Anticommutation bounds for Ising bonds with mixed axes in a field on a cuboctahedron

With Pauli matrices X, Y, Z on 12 sites, H is the sum of
XᵢXⱼ on i–j = 1–2, 1–6, 2–3, 2–8, 3–4, 4–5, 4–9, 4–10, 6–11, 7–8, 8–9, 8–12, 10–11, 10–12
3ZᵢZⱼ on i–j = 1–3, 1–7, 2–9, 3–5, 5–6, 5–11, 6–7, 7–12, 9–10, 11–12
−Zᵢ on every site
Bound its lowest eigenvalue E₀.

Bounds, including those on the stars' eigenvalues, are rounded outwards (lower ones down, upper ones up). Percentages come from the printed bounds.

The 36 terms alone give E₀ ≥ −26×1 − 10×3 = −56. If strings P anticommute in pairs, (Σ cP)² = Σ c². Split H into such groups, and add up their minima:
  X₁X₂ − Z₁ ≥ −√2
  X₁X₆ + 3Z₁Z₇ ≥ −√10
  X₂X₃ + 3Z₃Z₅ ≥ −√10
  X₂X₈ + 3Z₂Z₉ ≥ −√10
  X₃X₄ + 3Z₁Z₃ ≥ −√10
  X₄X₅ + 3Z₅Z₆ ≥ −√10
  X₄X₉ − Z₄ ≥ −√2
  X₄X₁₀ − Z₁₀ ≥ −√2
  X₆X₁₁ + 3Z₅Z₁₁ ≥ −√10
  X₇X₈ + 3Z₆Z₇ ≥ −√10
  X₈X₉ + 3Z₉Z₁₀ ≥ −√10
  X₈X₁₂ − Z₁₂ ≥ −√2
  X₁₀X₁₁ + 3Z₁₁Z₁₂ ≥ −√10
  X₁₀X₁₂ + 3Z₇Z₁₂ ≥ −√10
  the 8 terms left, one by one, ≥ −8
So E₀ ≥ −4×√2 − 10×√10 − 8×1 ≥ −45.280.

Halving some terms between two groups does better:
  X₁X₂ + 3Z₁Z₇ ≥ −√10
  0.5X₁X₆ + 3Z₅Z₆ ≥ −√9.25
  0.5X₁X₆ − Z₁ ≥ −√1.25
  X₂X₃ + 3Z₁Z₃ ≥ −√10
  0.5X₂X₈ − Z₂ ≥ −√1.25
  0.5X₂X₈ − Z₈ ≥ −√1.25
  0.5X₃X₄ + 3Z₃Z₅ ≥ −√9.25
  0.5X₃X₄ − Z₃ ≥ −√1.25
  0.5X₄X₅ + 3Z₅Z₁₁ ≥ −√9.25
  0.5X₄X₅ − Z₅ ≥ −√1.25
  0.5X₄X₉ − Z₄ ≥ −√1.25
  0.5X₄X₉ − Z₉ ≥ −√1.25
  X₄X₁₀ + 3Z₉Z₁₀ ≥ −√10
  0.5X₆X₁₁ − Z₆ ≥ −√1.25
  0.5X₆X₁₁ − Z₁₁ ≥ −√1.25
  0.5X₇X₈ + 3Z₆Z₇ ≥ −√9.25
  0.5X₇X₈ − Z₇ ≥ −√1.25
  X₈X₉ + 3Z₂Z₉ ≥ −√10
  X₈X₁₂ + 3Z₇Z₁₂ ≥ −√10
  X₁₀X₁₁ + 3Z₁₁Z₁₂ ≥ −√10
  0.5X₁₀X₁₂ − Z₁₀ ≥ −√1.25
  0.5X₁₀X₁₂ − Z₁₂ ≥ −√1.25
So E₀ ≥ −6×√10 − 4×√9.25 − 12×√1.25 ≥ −44.556.

Or split H into stars, each with the field on a site and half of each of its bonds. Their lowest eigenvalues are at least −4.124 for {1,3,6,9,11,12}, −2.916 for {2,10}, −2.237 for {4,8} and −5.523 for {5,7}, so E₀ ≥ −46.096.

From above, take a stabilizer state with Z₁ = Z₂ = Z₄ = Z₅ = Z₆ = Z₈ = Z₁₀ = Z₁₂ = +1 and Z₁Z₃ = Z₁Z₇ = Z₂Z₉ = Z₅Z₁₁ = −1. Then Z₃Z₅ = Z₁Z₃·Z₁·Z₅ = −1, Z₆Z₇ = Z₁Z₇·Z₁·Z₆ = −1, Z₇Z₁₂ = Z₁Z₇·Z₁·Z₁₂ = −1, Z₉Z₁₀ = Z₂Z₉·Z₂·Z₁₀ = −1, Z₁₁Z₁₂ = Z₅Z₁₁·Z₅·Z₁₂ = −1, Z₅Z₆ = Z₅·Z₆ = +1 (frustrated), Z₃ = Z₁Z₃·Z₁ = −1 (frustrated), Z₇ = Z₁Z₇·Z₁ = −1 (frustrated), Z₉ = Z₂Z₉·Z₂ = −1 (frustrated) and Z₁₁ = Z₅Z₁₁·Z₅ = −1 (frustrated). The other 14 terms average 0, as each anticommutes with one of these (X₁X₂ with Z₁, X₁X₆ with Z₁, X₂X₃ with Z₂, X₂X₈ with Z₂, X₃X₄ with Z₄, X₄X₅ with Z₄, X₄X₉ with Z₄, X₄X₁₀ with Z₄, …). So E₀ ≤ −9×3 − 8×1 + 4×1 + 3 = −28.

A Lanczos vector on 4096 states certifies E₀ ≤ −29.04326. Relative to that upper bound, the groups are 53% off, the stars 59% and the stabilizer state 3.6%. A moment bound minimizes ⟨H⟩ requiring only ⟨O†O⟩ ≥ 0, for O in the span of 1 and:
  the 36 single Paulis (115 moments after symmetry): E₀ ≥ −38.774, 34% off
  the 36 terms, knowing only which anticommute (Lovász): E₀ ≥ −44.278, 52% off
  the terms, with their true products (284 moments): E₀ ≥ −32.444, 12% off
  + all strings on a site or bond (2852 moments, 8 s): E₀ ≥ −29.155, 0.38% off
  + products of touching terms (4167 moments, 23 s): E₀ ≥ −29.065, 0.075% off

Uncertified means of each type of term:
term | Lovász | last relaxation | a ground state
XX | −0.317 | −0.160 | −0.153
ZZ | −0.950 | −0.768 | −0.769
Z | 0.947 | 0.317 | 0.318